Moment hierarchy for the spin-1/2 Heisenberg model on the kagome lattice with fully connected hexagons, J = (1, 1, 1)

Spins 1/2 sit on the infinite kagome lattice with fully connected hexagons. Its 2D cell has three sites (A1 to A3), and A2(0,−1) is A2 shifted by (0,−1) cells. Each cell's 15 bonds form three symmetry classes:
class 1, J₁ = 1: A1–A2, A1–A2(0,−1), A1–A3, A1–A3(1,−1), A2–A3, A2–A3(1,0) (making a connected net)
class 2, J₂ = 1: A1–A2(−1,0), A1–A2(1,−1), A1–A3(1,0), A1–A3(0,−1), A2–A3(0,1), A2–A3(1,−1) (second neighbours, making separate nets)
class 3, J₃ = 1: A1–A1(1,0), A2–A2(1,−1), A3–A3(0,1) (diameters of the hexagons, making chains)
H = Σ J Sᵢ·Sⱼ counts each bond once, with ħ = 1. Bound the ground-state energy per site, e.

Bounds and proved ranges are rounded outwards (lower ends down, upper ends up), and a tiny safety margin can shift even round values. Gaps and percentages come from the printed numbers.

Let c₁, c₂, c₃ be the means of ⟨S·S⟩ over each class. Then e = 2c₁ + 2c₂ + c₃. Adding angular momenta shows 4c₁ + 4c₂ + 2c₃ ≥ −3/2 on a 5-site simplex (A1, A3, A1(−1,0), A2(−1,0), A3(0,−1)). Multiplying by 0.5 gives e ≥ −0.7500.

Any state bounds e from above. These repeat a unit along the given cell vectors, perhaps with commuting or disjoint gates on top, so that interval arithmetic can evaluate them on the infinite lattice.
optimized unit | repeated by | e ≤
three unentangled spins | (1,0) (0,1) | −0.25 + 10⁻⁶
three spins with 15 commuting gates exp(−iθSᶻSᶻ), one a bond, in local axes | (1,0) (0,1) | −0.4131
one 15-site cluster | (2,−3) (1,1) | −0.4748
one 12-site cluster joined by three 4-site gates | (2,−2) (1,1) | −0.4896

The matrix ⟨P†Q⟩ over any list of operators is positive semidefinite in every state. A ground state averaged over symmetries keeps its energy, so entries can be equated under translations and 12 point operations, and many vanish or coincide by spin symmetries and time reversal. Optimizing over the remaining entries, or moments, is a semidefinite program, whose dual certificate is verified in interval arithmetic. The list is centred on A1, with 1 included, and reach is the sum of an operator's sites' distances from the centre, in bonds. For example, with A1, A2, A2(−1,0) as sites 0 to 2, the matrix's real part, summed over components, includes
P \ Q | S₀ | S₁ | S₂ | iS₀×S₁ | iS₀×S₂
S₀ | 3/4 | c₁ | c₂ | −c₁ | −c₂
S₁ | c₁ | 3/4 | ⟨S₁·S₂⟩ | c₁ | 0
S₂ | c₂ | ⟨S₁·S₂⟩ | 3/4 | 0 | c₂
iS₀×S₁ | −c₁ | c₁ | 0 | 3/8 − (1/2)c₁ | (1/2)⟨S₁·S₂⟩
iS₀×S₂ | −c₂ | 0 | c₂ | (1/2)⟨S₁·S₂⟩ | 3/8 − (1/2)c₂

rung | operators added (how many) | moments | e ≥ | relative gap to −0.4896 | uncertified c₁, c₂, c₃ | seconds
1 | Sᵢ to reach 1 (11) | 9 | −0.7501 | 53% | −0.12, −0.17, −0.17 | <0.1
2 | Sᵢ to reach 2 (41) | 31 | −0.7501 | 53% | −0.11, −0.17, −0.18 | <0.1
3 | Sᵢ·Sⱼ on bonds to reach 3 (78) | 238 | −0.6634 | 35% | −0.13, −0.13, −0.13 | 0.1
4 | Sᵢ×Sⱼ on bonds to reach 2 (32) | 343 | −0.6078 | 24% | −0.06, −0.16, −0.17 | 0.2
5 | rank-2 SᵢSⱼ on bonds to reach 2 (32) | 343 | −0.6078 | 24% | −0.06, −0.16, −0.17 | 0.2
6 | products of spins two steps apart to reach 2 (159) | 1071 | −0.6075 | 24% | −0.06, −0.16, −0.17 | 1
7 | three-spin products to reach 2 (180) | 1071 | −0.6009 | 23% | −0.06, −0.16, −0.16 | 4
8 | Sᵢ·Sⱼ on bonds to reach 6 (374); Sᵢ×Sⱼ on bonds to reach 5 (252); rank-2 SᵢSⱼ on bonds to reach 5 (252) | 6306 | −0.5756 | 18% | −0.10, −0.13, −0.10 | 110
Rank 2 is the symmetric traceless part of the tensor product, and pairs two steps apart get all three products. Three-spin products live on connected triples, as Sᵢ(Sⱼ·Sₖ) and Sᵢ·(Sⱼ×Sₖ).

Starting from rung 7's −0.6009, each group of operators is either dropped or extended by one shell, and the extensions' gains were used to choose rung 8:
operators | e ≥ if dropped | next reach (how many) | moments | e ≥ if extended
Sᵢ | −0.6022 | 3 (89) | 2135 | −0.5998
Sᵢ·Sⱼ on bonds | −0.6035 | 4 (158) | 1671 | −0.5987
Sᵢ×Sⱼ on bonds | −0.6020 | 3 (78) | 1514 | −0.5968
rank-2 SᵢSⱼ on bonds | −0.6009 | 3 (78) | 1514 | −0.6009
products of spins two steps apart | −0.6038 | not run | – | –
three-spin products | −0.6075 | not run | – | –
Dropping three-spin products costs most, 0.0066 or 5.9% of that rung's gap. Of the extensions that were run, that of Sᵢ×Sⱼ on bonds gains most, 0.0041 or 3.7% of that rung's gap. Adding Sᵢ·Sⱼ on bonds gained 0.0867 at first, but only 0.0026 of that is lost by dropping them now.

Rung 8 raises the −0.7500 worked out above to −0.5756, with a separate certificate that isn't printed. So −0.5756 ≤ e ≤ −0.4896, which is 0.2396 to 0.3256 below the unentangled state's −0.25. Minimizing and maximizing a mean under rung 7 and e ≤ −0.4896 bounds it too.
symmetry-averaged mean | rung 8, uncertified | best trial state | proved range
c₁ | −0.101 | −0.119 | −0.237 to 0.125
c₂ | −0.135 | −0.069 | −0.243 to 0.129
c₃ | −0.104 | −0.112 | −0.481 to 0.227
S·S on A1–A1(0,1) (2 steps) | 0.042 | not run | −0.181 to 0.226
S·S on A1–A2(1,0) (2 steps) | 0.029 | not run | −0.159 to 0.159
S·S on A1–A1(1,−2) (3 steps) | 0.006 | not run | ≥ −0.606
S·S on A1–A1(0,2) (3 steps) | −0.009 | not run | not run
S·S on A1–A1(1,−3) (4 steps) | 0.026 | not run | not run

At other values of J₂, rung 7 and a state with commuting gates, its repeating unit and angles chosen afresh for each row, give these bounds, beside the rung's uncertified means:
J₂ | e ≥ | e ≤ | relative gap | c₁ | c₂ | c₃ | S·S on A1–A1(0,1)
0.25 | −0.6890 | −0.5740 | 20% | −0.18 | 0.11 | −0.38 | 0.01
0.5 | −0.6374 | −0.5225 | 22% | −0.18 | 0.09 | −0.37 | 0.02
0.75 | −0.5969 | −0.4741 | 26% | −0.17 | 0.06 | −0.35 | 0.03
1.25 | −0.7029 | −0.4965 | 42% | −0.04 | −0.22 | −0.07 | 0.02
1.5 | −0.8140 | −0.5854 | 39% | −0.04 | −0.23 | −0.06 | 0.02
2 | −1.0434 | −0.7681 | 36% | −0.04 | −0.23 | −0.04 | 0.02